Extinction rate of a population with dormancy

Each site of an infinite chain is empty (0) or holds a particle (active, A, or dormant, D). Strings of adjacent sites change as follows:
A → 0 at rate 1
A → D at rate 1
D → A at rate 0.5
A0 → AA and 0A → AA at rate 0.5 each
AD → AA and DA → AA at rate 0.5 each
Bound the gap α above the empty state: the supremum of the rates at which the mean particle number decays exponentially from every finite start.

Bounds are rounded outwards (lower ones down, upper ones up). The percentage width comes from the printed bounds.

Let [w] count the occurrences of a pattern w, with * for any site, and let a prime denote the expected rate of change. Empty sites can be eliminated, as in [A0] = [A] − [AA] − [AD]. Then
[A]′ = −[A] + 0.5[D] − [AA]
[D]′ = [A] − 0.5[D] − 0.5[AD] − 0.5[DA]
[AA]′ = [A] − 5[AA] + 0.5[AD] + 0.5[DA] + [A*A] − [AAA]
[AD]′ = [AA] − 3[AD] + 0.5[DD] + 0.5[A*D] − 0.5[AAD] − 0.5[ADA]
[DA]′ = [AA] − 3[DA] + 0.5[DD] − 0.5[ADA] + 0.5[D*A] − 0.5[DAA]
[DD]′ = [AD] + [DA] − [DD] − 0.5[ADD] − 0.5[DDA]

Lower bounds. These equations need not close. It is enough to find a combination F, at least a multiple of the particle number, with F′ ≤ −γF in every finite configuration; then α ≥ γ.
- F = [A] + [D] has F′ = −[AA] − 0.5[AD] − 0.5[DA]. On the configurations A, D, AA, AD, DA, DD, −F′/F is 0, 0, 0.50, 0.25, 0.25, 0. In general −F′ = [AA] + 0.5[AD] + 0.5[DA] ≥ 0, which does not show decay.
- F = 78[A] + 100[D] − 30[AA] − 35[AD] − 36[DA] − 40[DD] = 47[A] + 60[D] + 31[0A] + 35[0D] + [AA] + 5[D0] has F′ = −8[A] − 11[D] + [AA] + 3[DA] + 4.5[DD] − 30[A*A] − 17.5[A*D] + 30[AAA] + 17.5[AAD] + 35.5[ADA] + 20[ADD] − 18[D*A] + 18[DAA] + 20[DDA]. On the configurations A, D, AA, AD, DA, DD, −F′/F is 0.10, 0.11, 0.12, 0.13, 0.11, 0.11. In general −F′ − 0.09F = 0.87[D] + 0.98[0A] + 0.35[0D] + 2.68[AA] + 0.78[D0] + 0.23[DD] + 2[0DA] + 30[A0A] + 17.5[A0D] + 3.5[AD0] + [ADD] + 18[D0A] ≥ 0, so α ≥ 0.09.

Upper bounds. Ending the process once its particles span more than 2 sites only speeds the decay. The shapes A, D, AA, AD, DA, DD then have the generator G = [[−3,1,1,0,0,0], [0.5,−0.5,0,0,0,0], [2,0,−5,1,1,0], [0,1,1,−3.5,0,1], [0,1,1,0,−3.5,1], [0,0,0,0.5,0.5,−1]]. The vector f = (10, 18, 10, 14, 14, 18) has −Gf = (2, 4, 2, 3, 3, 4) ≤ 0.223f, so α ≤ 0.223. Widths 1, 2, 3, 5, 7 with f optimized give 0.314, 0.220, 0.170, 0.133, 0.1228 (the last in 2 s).

An F with F′ ≥ −γF likewise gives α ≤ γ. Linear programs over the patterns up to each length, verified in integers, give:
length | α ≥ | α ≤ | seconds
1 | none | 0.500 | 0.2
2 | 0.109 | 0.181 | 0.2
3 | 0.1169 | 0.142 | 0.3
4 | 0.1184 | 0.130 | 0.7
5 | 0.1187 | 0.1240 | 7

So 0.1187 ≤ α ≤ 0.1228, a width of 3.3% of the upper bound. Of the lengths tried, 2 is the first to prove exponential extinction.